Local energies for the four-state quantum Potts model on a triangle with a tail

The bonds ⟨ij⟩ are 1–2, 1–3, 2–3, 3–4. Each site has one of four colours. A bond with equal colours has energy J, and each change of one site's colour has amplitude −h. Enclose the lowest eigenvalue E₀ for
  (a) J = 3; h = 1
  (b) J = 3 on 1–2, 3–4 and −4 elsewhere; h = 1 on site 4 and 2 elsewhere

Bounds are rounded outwards (lower ones down, upper ones up). Percentages come from the rounded numbers as printed.

(a) No off-diagonal element is positive, so by Perron–Frobenius some ground state is nonnegative and has every symmetry. Up to the site permutation (1 2), and renaming the colours, the amplitudes (with their weights) are ψ₁ on AAAA (4), ψ₂ on AAAB (12), ψ₃ on AABA (12), ψ₄ on AABB (12), ψ₅ on AABC (24), ψ₆ on ABAA (24), ψ₇ on ABAB (24), ψ₈ on ABAC (48), ψ₉ on ABCA (48), ψ₁₀ on ABCC (24), ψ₁₁ on ABCD (24). The weight w counts the configurations that share an amplitude. H is symmetric for the squared norm Σ wψ², and ⟨H⟩ = Σ wψ(Hψ)/Σ wψ². On the amplitudes, H acts as
  (Hψ)₁ = 12ψ₁ − 3ψ₂ − 3ψ₃ − 6ψ₆
  (Hψ)₂ = −ψ₁ + 7ψ₂ − ψ₄ − 2ψ₅ − 2ψ₇ − 4ψ₈
  (Hψ)₃ = −ψ₁ + ψ₃ − ψ₄ − 2ψ₅ − 2ψ₇ − 4ψ₉
  (Hψ)₄ = −ψ₂ − ψ₃ + 6ψ₄ − 4ψ₅ − 2ψ₆ − 4ψ₁₀
  (Hψ)₅ = −ψ₂ − ψ₃ − 2ψ₄ + ψ₅ − 2ψ₈ − 2ψ₉ − 2ψ₁₁
  (Hψ)₆ = −ψ₁ − ψ₄ + 4ψ₆ − 2ψ₇ − 2ψ₈ − 2ψ₉ − 2ψ₁₀
  (Hψ)₇ = −ψ₂ − ψ₃ − 2ψ₆ + 3ψ₇ − 4ψ₈ − 4ψ₉
  (Hψ)₈ = −ψ₂ − ψ₅ − ψ₆ − 2ψ₇ − ψ₉ − ψ₁₀ − 2ψ₁₁
  (Hψ)₉ = −ψ₃ − ψ₅ − ψ₆ − 2ψ₇ − ψ₈ − 3ψ₉ − ψ₁₀ − 2ψ₁₁
  (Hψ)₁₀ = −2ψ₄ − 2ψ₆ − 2ψ₈ − 2ψ₉ + ψ₁₀ − 2ψ₁₁
  (Hψ)₁₁ = −2ψ₅ − 4ψ₈ − 4ψ₉ − 2ψ₁₀
The row sums are 0, −3, −9, −6, −9, −6, −9, −9, −12, −9, −12, so E₀ ≥ −12 (Gershgorin).

For any positive ψ, the lowest level is a weighted average of the entry-by-entry ratios Hψ/ψ, as the overlap of ψ with that nonnegative ground state shows. So the least ratio is a lower bound (Barta), while ⟨H⟩ is an upper bound. ψ = (2, 3, 4, 3, 4, 3, 4, 4, 6, 4, 6) gives Hψ = (−15, −16, −41, −27, −41, −29, −41, −40, −57, −40, −56), with ratios of about −7.5, −5.33, −10.25, −9, −10.25, −9.67, −10.25, −10, −9.5, −10, −9.33. The least gives E₀ ≥ −41/4 = −10.25, and ⟨H⟩ = (−120 − 576 − 1968 − 972 − 3936 − 2088 − 3936 − 7680 − 16416 − 3840 − 8064)/(16 + 108 + 192 + 108 + 384 + 216 + 384 + 768 + 1728 + 384 + 864) ≤ −9.6265.

ψ = (6, 7, 13, 9, 12, 9, 12, 12, 17, 12, 17) gives Hψ = (−42, −62, −118, −80, −118, −85, −118, −115, −167, −116, −164), with ratios of about −7, −8.86, −9.08, −8.89, −9.83, −9.44, −9.83, −9.58, −9.82, −9.67, −9.65. The least gives E₀ ≥ −59/6 ≥ −9.8334, and ⟨H⟩ = (−1008 − 5208 − 18408 − 8640 − 33984 − 18360 − 33984 − 66240 − 136272 − 33408 − 66912)/(144 + 588 + 2028 + 972 + 3456 + 1944 + 3456 + 6912 + 13872 + 3456 + 6936) ≤ −9.6523.

Hence −9.8334 ≤ E₀ ≤ −9.6523, a gap of 1.9% of the trial energy's depth below the best unsymmetrized configuration (at 0). Numerically (uncertified) E₀ ≈ −9.6583, so the lower bound has 97% of the slack.

(b) Now
  (Hψ)₁ = −2ψ₁ − 3ψ₂ − 6ψ₃ − 12ψ₆
  (Hψ)₂ = −ψ₁ − 7ψ₂ − 2ψ₄ − 4ψ₅ − 4ψ₇ − 8ψ₈
  (Hψ)₃ = −2ψ₁ − ψ₃ − ψ₄ − 2ψ₅ − 4ψ₇ − 8ψ₉
  (Hψ)₄ = −2ψ₂ − ψ₃ + 6ψ₄ − 6ψ₅ − 4ψ₆ − 8ψ₁₀
  (Hψ)₅ = −2ψ₂ − ψ₃ − 3ψ₄ − 4ψ₈ − 4ψ₉ − 4ψ₁₁
  (Hψ)₆ = −2ψ₁ − 2ψ₄ − 5ψ₆ − 3ψ₇ − 2ψ₈ − 4ψ₉ − 4ψ₁₀
  (Hψ)₇ = −2ψ₂ − 2ψ₃ − 3ψ₆ − 4ψ₇ − 6ψ₈ − 8ψ₉
  (Hψ)₈ = −2ψ₂ − 2ψ₅ − ψ₆ − 3ψ₇ − 9ψ₈ − 2ψ₉ − 2ψ₁₀ − 4ψ₁₁
  (Hψ)₉ = −2ψ₃ − 2ψ₅ − 2ψ₆ − 4ψ₇ − 2ψ₈ − 5ψ₉ − ψ₁₀ − 3ψ₁₁
  (Hψ)₁₀ = −4ψ₄ − 4ψ₆ − 4ψ₈ − 2ψ₉ − ψ₁₀ − 3ψ₁₁
  (Hψ)₁₁ = −4ψ₅ − 8ψ₈ − 6ψ₉ − 3ψ₁₀
The row sums are −23, −26, −18, −15, −18, −22, −25, −25, −21, −18, −21, so E₀ ≥ −26.

ψ = (5, 6, 4, 3, 4, 4, 5, 5, 4, 4, 4) gives Hψ = (−100, −129, −77, −70, −77, −93, −114, −116, −90, −72, −92), with ratios of about −20, −21.5, −19.25, −23.33, −19.25, −23.25, −22.8, −23.2, −22.5, −18, −23. The least gives E₀ ≥ −70/3 ≥ −23.3334, and ⟨H⟩ = (−2000 − 9288 − 3696 − 2520 − 7392 − 8928 − 13680 − 27840 − 17280 − 6912 − 8832)/(100 + 432 + 192 + 108 + 384 + 384 + 600 + 1200 + 768 + 384 + 384) ≤ −21.9546.

ψ = (16, 20, 12, 10, 12, 15, 18, 18, 14, 12, 14) gives Hψ = (−344, −440, −262, −220, −266, −321, −401, −403, −310, −254, −312), with ratios of about −21.5, −22, −21.83, −22, −22.17, −21.4, −22.28, −22.39, −22.14, −21.17, −22.29. The least gives E₀ ≥ −403/18 ≥ −22.3889, and ⟨H⟩ = (−22016 − 105600 − 37728 − 26400 − 76608 − 115560 − 173232 − 348192 − 208320 − 73152 − 104832)/(1024 + 4800 + 1728 + 1200 + 3456 + 5400 + 7776 + 15552 + 9408 + 3456 + 4704) ≤ −22.0778.

Hence −22.3889 ≤ E₀ ≤ −22.0778, a gap of 1.8% of the trial energy's depth below the best unsymmetrized configuration (at −5). Numerically E₀ ≈ −22.0872, so the lower bound has 97% of the slack.